Lattice gas on the square lattice of alternating rows, with V₁, V₁′, V₁″, ε_A and ε_B

The infinite square lattice of alternating rows consists of the integer points (x, y), of type A for even y and B for odd y, with metric R² = x² + y². Each site has an occupation n = 0 or 1, and H = Σ V nᵢnⱼ, counting each pair once, with couplings labelled by symmetry class. A particle also costs ε_A on type A and ε_B on type B.

class | R² | example | pairs per site
1 | 1 | (0,0) to (0,1), A–B | 1
1′ | 1 | (0,0) to (1,0), A–A | 1/2
1″ | 1 | (0,1) to (1,1), B–B | 1/2

Bound the least energy per site E₀ at each density θ from 0 to 1, for (V₁, V₁′, V₁″, ε_A, ε_B) = (3, 2, 3, 0, 3), (20, 18, 4, 11, 0) and (10, 3, −9, 1, 0).

With spatial averages θ = ⟨n⟩ and P = ⟨nᵢnⱼ⟩, the energy per site is E = V₁P₁ + (1/2)V₁′P₁′ + (1/2)V₁″P₁″ + (1/2)ε_A θ_A + (1/2)ε_B θ_B. An inequality that holds in every state of a small cluster can be averaged over all the cluster's symmetry images. That makes it a linear constraint on these moments in any configuration, periodic or not. Below, a, b, c, … are the values on a cluster's sites, in order, and brackets give the classes of their pairs. Coexisting domains of two structures attain the chord between their points (θ, E). Kanamori's method proves a chord to be E₀ by writing E minus the chord as a sum of nonnegative terms. Overall θ = (θ_A + θ_B)/2.

For (3, 2, 3, 0, 3), E = (3/2)θ_B + 3P₁ + P₁′ + (3/2)P₁″. A search of periodic cells suggests these structures, with moments (θ_A, θ_B, P₁, P₁′, P₁″):
I: the empty lattice; (0, 0, 0, 0, 0); θ = 0, E = 0
II: particles only where 2x + y ≡ 0 mod 4 (4-site cell); (1/2, 0, 0, 0, 0); θ = 1/4, E = 0
III: particles only where x + y ≡ 0 mod 2 (4-site cell); (1/2, 1/2, 0, 0, 0); θ = 1/2, E = 3/4
IV: vacancies only where 2x + y ≡ 1 mod 4 (4-site cell); (1, 1/2, 1/2, 1, 0); θ = 3/4, E = 13/4
V: the full lattice; (1, 1, 1, 1, 1); θ = 1, E = 7

Chord I–II is exact, as E = (3/2)θ_B + 3P₁ + P₁′ + (3/2)P₁″ ≥ 0.
On the pair a (0,0), b (1,0) [types AA; in class 1′], L₁ = ⟨(1−a)(1−b)⟩ = 1 − 2θ_A + P₁′ ≥ 0.
Chord II–III is exact, as E − (3θ − 3/4) = (3/4)L₁ + 3P₁ + (1/4)P₁′ + (3/2)P₁″ ≥ 0.
On (0,0), (0,1) [types AB; in class 1], L₂ = ⟨(1−a)(1−b)⟩ = 1 − θ_A − θ_B + P₁ ≥ 0.
On (0,1), (1,1) [types BB; in class 1″], L₃ = ⟨(1−a)(1−b)⟩ = 1 − 2θ_B + P₁″ ≥ 0.
Chord III–IV is exact, as E − (10θ − 17/4) = L₁ + 3L₂ + (1/4)L₃ + (5/4)P₁″ ≥ 0.
Chord IV–V is exact, as E − (15θ − 8) = L₁ + 3L₂ + (3/2)L₃ + (5/2)(1 − θ_A) ≥ 0.

So at chemical potential μ the ground state has θ = 1/4 for 0 < μ < 3, θ = 1/2 for 3 < μ < 10 and θ = 3/4 for 10 < μ < 15. A linear program at fixed θ also bounds E₀, starting from the range that the one-site moments leave each term alone (Fréchet's inequalities). At the θ of II, III and IV these already give E₀ ≥ 0, 3/4 and 13/4, which they attain. The L add nothing there.

For (20, 18, 4, 11, 0), E = (11/2)θ_A + 20P₁ + 9P₁′ + 2P₁″. The candidates are:
I: θ = 0, E = 0
VI: particles only where 2x + y ≡ 1 mod 4 (4-site cell); (0, 1/2, 0, 0, 0); θ = 1/4, E = 0
VII: vacancies on type A and particles on type B; (0, 1, 0, 0, 1); θ = 1/2, E = 2
VIII: vacancies only where 2x + y ≡ 0 mod 4 (4-site cell); (1/2, 1, 1/2, 0, 1); θ = 3/4, E = 59/4
V: θ = 1, E = 73/2

Chord I–VI is exact, as E = (11/2)θ_A + 20P₁ + 9P₁′ + 2P₁″ ≥ 0.
Chord VI–VII is exact, as E − (8θ − 2) = 2L₃ + (3/2)θ_A + 20P₁ + 9P₁′ ≥ 0.
Chord VII–VIII is exact, as E − (51θ − 47/2) = 20L₂ + 2L₃ + (3/2)(1 − θ_B) + 9P₁′ ≥ 0.
Chord VIII–V is exact, as E − (87θ − 101/2) = 9L₁ + 20L₂ + 2L₃ + (39/2)(1 − θ_B) ≥ 0.
So θ = 1/4 for 0 < μ < 8, θ = 1/2 for 8 < μ < 51 and θ = 3/4 for 51 < μ < 87.

For (10, 3, −9, 1, 0), E = (1/2)θ_A + 10P₁ + (3/2)P₁′ − (9/2)P₁″. The candidates are:
I: θ = 0, E = 0
VII: θ = 1/2, E = −9/2
VIII: θ = 3/4, E = 3/4
V: θ = 1, E = 15/2

On the sites of L₃, L₄ = ⟨a(1−b)⟩ = θ_B − P₁″ ≥ 0.
Chord I–VII is exact, as E + 9θ = (9/2)L₄ + 5θ_A + 10P₁ + (3/2)P₁′ ≥ 0.
Chord VII–VIII is exact, as E − (21θ − 15) = 10L₂ + (1/2)(1 − θ_B) + (3/2)P₁′ + (9/2)(1 − P₁″) ≥ 0.
Chord VIII–V is exact, as E − (27θ − 39/2) = (3/2)L₁ + 10L₂ + (7/2)(1 − θ_B) + (9/2)(1 − P₁″) ≥ 0.
So θ = 1/2 for −9 < μ < 21 and θ = 3/4 for 21 < μ < 27.

The searches whose results were kept took 0.4 s.